An off-centre donor in a parabolic dot and a magnetic field

The confinement has ω_x = 0.1, ω_y = 0.1 and ω_z = 0.1, and B = 1 lies along z. In effective atomic units and without spin, H = ½(p + A)² + 0.005x² + 0.005y² + 0.005(z − 2)² − 1/r, with A = (−½y, ½x, 0). Enclose E, the lowest level with L_z = m = 0, in the 3D continuum.

Bounds, including intermediate ones, are rounded outwards (lower ones down, upper ones up). Gaps and percentages come from the printed numbers.

In this sector H = H₀ − 1/r with H₀ = ½p² + 0.13ρ² + 0.005z² − 0.02z + 0.02, where ρ² = x² + y². Its transverse frequency is 0.5099. Its spectrum in the sector starts at E₀ = 0.5099 + 0.5·0.1 ≈ 0.5599.

Dropping the harmonic terms leaves the Coulomb level n = 1, so E ≥ −1/2. By the diamagnetic inequality, 0.455(p + A)² − 1/r ≥ −0.5/0.91. The rest of H is at least 0.0690, so E ≥ −0.4805. Giving 0.42p² to the attraction puts its level n = 1 at −0.5/0.84. Then H₀ − 0.42p² starts at 0.5599·√0.16 ≥ 0.2239. Together, E ≥ −0.3714. From above, the trial function e^(−λr) with nℓ = 1s has ⟨H⟩ = 0.5λ² − λ + 0.02 + 0.265/λ², and λ = 1.3 gives E ≤ −0.2781.

To prove E ≥ ε, show that H − ε has no negative eigenvalue. For a share t of the kinetic energy, write H − ε = [t(p² + λ²)/2 − 1/r] + W. The bracket is diagonal in the Sturmians, which are Coulomb functions with the common exponent λ and ⟨1/r⟩ = 1. Its entries are tλn − 1, with n = radial nodes + ℓ + 1, so only the first few are negative. If W ≥ 0, then W ≥ WP(PWP)⁻¹PW for any projector P (Aronszajn), and with P on a few Sturmians that leaves a finite matrix. For one function φ, with w = ⟨s, Wφ⟩ on each Sturmian s, the determinant changes sign, so that one negative eigenvalue is lifted, if ⟨φ, Wφ⟩ + Σw²/(tλn − 1) < 0. Sturmians left out of a table have w = 0.

Take t = 0.594, λ = 1.5 and ε = −0.312. Then H₀ − 0.297p² starts at 0.55990·√0.406 ≥ 0.35675. That is at least ε + tλ²/2 = 0.35625, so W ≥ 0. For the single Sturmian φ with nℓ = 1s,
  Wφ = [0.609/r − 0.793 + 0.13ρ² + 0.005z² − 0.02z]φ.
The table has each operator's element between s and φ at λ = 1. By scaling, w is their sum with the weights −0.793/1.5 ≈ −0.528667, 0.13/1.5³ ≈ 0.0385185, 0.005/1.5³ ≈ 0.00148148 and −0.02/1.5² ≈ −0.00888889, plus 0.609 for s = φ.
s (nℓ) | overlap | ρ² | z² | z | w | tλn − 1 | w²/(tλn − 1)
1s | 1 | 2 | 1 | 0 | 0.15885 | −0.109 | −0.23150
2s | −√2/2 | −3√2 | −3√2/2 | 0 | 0.20726 | 0.782 | 0.054932
2p | 0 | 0 | 0 | √2 | −0.012571 | 0.782 | 2.02e-4
3s | 0 | 2√3 | √3 | 0 | 0.13600 | 1.673 | 0.011056
3p | 0 | 0 | 0 | −√2/2 | 0.0062854 | 1.673 | 2.36e-5
3d | 0 | −√6 | √6 | 0 | −0.090722 | 1.673 | 0.0049196
4s | 0 | −1 | −1/2 | 0 | −0.039259 | 2.564 | 6.01e-4
4d | 0 | 1 | −1 | 0 | 0.037037 | 2.564 | 5.35e-4
The last column and ⟨φ, Wφ⟩ = 0.15885 add up to −3.8e-4 < 0. That lifts the bracket's only negative entry, so E ≥ −0.312.

A mixture φ = Σ c·s does better, at t = 0.85, λ = 1.1 and ε = −0.307. Then H₀ − 0.425p² starts at 0.55990·√0.15 ≥ 0.21684. That covers ε + tλ²/2 = 0.20725. With ⟨X⟩ for ⟨s, Xφ⟩ at λ = 1.1,
  w = ⟨s, Wφ⟩ = 0.165·n·c − 0.278⟨1⟩ + 0.13⟨ρ²⟩ + 0.005⟨z²⟩ − 0.02⟨z⟩.
s (nℓ) | c | ⟨1⟩ | ⟨ρ²⟩ | ⟨z²⟩ | ⟨z⟩ | w | tλn − 1 | w²/(tλn − 1)
1s | 15 | 12.351 | 16.164 | 8.0822 | 0 | 1.1832 | −0.065 | −21.538
2s | 2 | −6.0060 | −26.777 | −13.388 | 0 | −1.2183 | 0.87 | 1.7060
2p | 0 | 0 | 0 | 0 | 12.573 | −0.25146 | 0.87 | 0.0727
3s | 0 | −2.2268 | 9.5941 | 4.7970 | 0 | 1.8903 | 1.805 | 1.9796
3p | 0 | 0 | 0 | 0 | −2.1542 | 0.043084 | 1.805 | 0.00103
3d | 0 | 0 | −14.592 | 14.592 | 0 | −1.8240 | 1.805 | 1.8432
4s | 0 | 0 | 7.8556 | 3.9278 | 0 | 1.0409 | 2.74 | 0.39543
4p | 0 | 0 | 0 | 0 | −2.6135 | 0.052270 | 2.74 | 9.97e-4
4d | 0 | 0 | −1.4805 | 1.4805 | 0 | −0.18506 | 2.74 | 0.0125
5s | 0 | 0 | −4.7517 | −2.3759 | 0 | −0.62960 | 3.675 | 0.108
5d | 0 | 0 | 3.9756 | −3.9756 | 0 | 0.49695 | 3.675 | 0.0672
Here Σ cw = 15.31 and the last column sums to −15.35. Their total is negative, so E ≥ −0.307.

Now P takes all Sturmians with n ≤ N. The upper bound is Rayleigh–Ritz's in the same shells, with its own λ, and both are checked in interval arithmetic.
N | functions | λ | t | lower | upper | gap/binding | seconds, given λ
1 | 1 | 1.4 | 0.65 | −0.3101 | −0.278 | 0.037 | 0.02
2 | 3 | 1.8 | 0.446 | −0.3066 | −0.2929 | 0.016 | 0.03
3 | 6 | 1.5 | 0.588 | −0.30343 | −0.3014 | 0.0024 | 0.03
5 | 15 | 1.5 | 0.588 | −0.30276 | −0.302577 | 2.1e-4 | 0.03
7 | 28 | 2 | 0.37 | −0.302652 | −0.3026325 | 2.3e-5 | 0.03
10 | 55 | 2.5 | 0.2518 | −0.30263897 | −0.30263875 | 2.6e-7 | 0.06
With E₀ ≈ 0.559901951, the binding energy obeys 0.86254070 ≤ E₀ − E ≤ 0.86254093, and relative gaps use its lower end. The earlier lower bounds fall short of the best upper one by 23% (free atom), 21% (diamagnetic inequality), 8.0% (shared kinetic energy), 1.1% (one-function projection) and 0.51% (mixture).

Perturbation theory from −1/2 adds 0.285 at first order, and −0.2516 (ℓ = 0), −0.0009 (ℓ = 1) and −5/96 (ℓ = 2) at second order. Its total, −0.520, is below the best lower bound by 25% of the binding energy.

Keeping only the lowest angular momenta, at N = 7 and the same λ, with t searched afresh:
max ℓ | its weight in ψ at N = 10 (uncertified) | lower | upper
0 | 0.9929 | −0.3046 | −0.2953
1 | 6.8e-4 | −0.3045 | −0.2956
2 | 0.0062 | −0.302706 | −0.30239
3 | 2.8e-5 | −0.302704 | −0.30242
4 | 1.2e-4 | −0.302654 | −0.302622

The best Ritz function's moments (uncertified), with the first trial's in brackets, are ⟨1/r⟩ ≈ 1.21 (1.30), ⟨ρ²⟩ ≈ 1.06 (1.18), ⟨z²⟩ ≈ 0.724 (0.592) and ⟨z⟩ ≈ 0.0445 (0).

Other levels, bounded the same way:
sector | level | lower | upper | level − E ≥ | ≤
m = −1 | 1 | 0.08615 | 0.08616 | 0.38878 | 0.38880
m = −2 | 1 | 0.20190 | 0.20191 | 0.50453 | 0.50455
m = −3 | 1 | 0.26631 | 0.26634 | 0.56894 | 0.56898

The sector's lowest level of H + gz is concave in g, and its slope is the mean ⟨z⟩. So the chords between lower bounds at ±g and E ≤ −0.30263875 enclose that mean.
g | lower at g | lower at −g | mean ≥ | ≤
0.006 | −0.30241218 | −0.30294664 | 0.037 | 0.052
0.0006 | −0.30261267 | −0.30266612 | 0.0434 | 0.0457
0.00006 | −0.30263633 | −0.30264168 | 0.0403 | 0.0489